An electron around a charged core in a spherical shell with a Robin wall: local-energy bounds

In effective atomic units, H = −½∇² − 1/r acts in the 3D continuum region 1 < r < 3, with ψ = 0 at r = 1 and ∂ψ/∂r = −ψ at r = 3. Bound E, the lowest level with ℓ = 1, from both sides. Levels are counted within that sector.

Bounds, including intermediate ones, are rounded outwards (lower ones down, upper ones up). Gaps and shortfalls come from the printed numbers.

Since −1/r ≥ −1, and the lowest level without it is at least 0.7761, E ≥ −0.2239.

Put r = 1 + 2x and write the radial function as f(x)/r. On 0 < x < 1,
  Hf = [−(1 + 4x + 4x²)f″ − 16x f]/(8 + 32x + 32x²).
The boundary conditions are f(0) = 0 and f′(1) = −(4/3)f(1). If f > 0 inside, E lies between the extremes of the local energy e = Hf/f (Barta). For e to stay finite, f needs f″(0) = 0.

For f = a₀ + a₁x + a₂x² + a₃x³ that means a₀ = 0, a₂ = 0 and 4a₀ + 7a₁ + 10a₂ + 13a₃ = 0, so f = 13x − 7x³ = x(13 − 7x²). Then e = (21 − 20x + 84x² + 56x³)/(52 + 208x + 180x² − 112x³ − 112x⁴), which is least near x = 0.32 and greatest at x = 1, so 0.189 ≤ E ≤ 47/72.

Degree 5 allows:
  f = x(7 − 4x² − x³ + x⁴) = 7x − 4x³ − x⁴ + x⁵,
  f′ = 7 − 12x² − 4x³ + 5x⁴,
  f″ = −24x − 12x² + 20x³,
  (8 + 32x + 32x²)·Hf = 24x − 4x² + 124x³ + 32x⁴ − 64x⁵ − 16x⁶,
  e = (6 − x + 31x² + 8x³ − 16x⁴ − 4x⁵)/(14 + 56x + 48x² − 34x³ − 38x⁴ + 8x⁶).
Expand both polynomials in x^j(1 − x)^(6 − j):
j | numerator | denominator | ratio
0 | 6 | 14 | 0.429
1 | 35 | 140 | 0.250
2 | 116 | 538 | 0.216
3 | 242 | 998 | 0.242
4 | 274 | 918 | 0.298
5 | 143 | 378 | 0.378
6 | 24 | 54 | 0.444
The denominators are positive, so f has no other zero and e is a weighted mean of the ratios. Rows 2 and 6, rounded outwards, prove 0.215 ≤ E ≤ 0.445.

The next level in the sector is Δ ≈ 2.54 higher. Polynomials fitted to flatten e about a numerical solution's energy, checked exactly, give:
degree | lower | upper | gap/Δ | seconds
5 | 0.27 | 0.40 | 0.051 | 0.009
7 | 0.322 | 0.336 | 0.0055 | 0.01
9 | 0.3280 | 0.3294 | 5.5e-4 | 0.01
11 | 0.32864 | 0.32878 | 5.5e-5 | 0.02
14 | 0.3287085 | 0.3287126 | 1.6e-6 | 0.02
17 | 0.32871051 | 0.32871063 | 4.7e-8 | 0.03

At E ≈ 0.3287 the eigenfunction's series begins x − 0.438x³ − 1.33x⁴ + 3.26x⁵, and f/7 begins x − 0.571x³ − 0.143x⁴ + 0.143x⁵. The printed f of degree 5 has ⟨r⟩ ≈ 2.322, against 2.305 for the eigenfunction (both uncertified). Its bounds are 0.091 Δ apart, while its mean energy is only 4.2e-4 Δ above E (from unrounded values). The comparison bound falls short of the best upper bound by 0.22 Δ (potential's minimum).

The sector's lowest level of H + g/r is concave in g, with slope ⟨1/r⟩. Local-energy bounds put it above 0.373754 at g = 0.1, above 0.283597 at g = −0.1 and below 0.328711 at g = 0. The two chords give 0.45043 ≤ ⟨1/r⟩ ≤ 0.45114.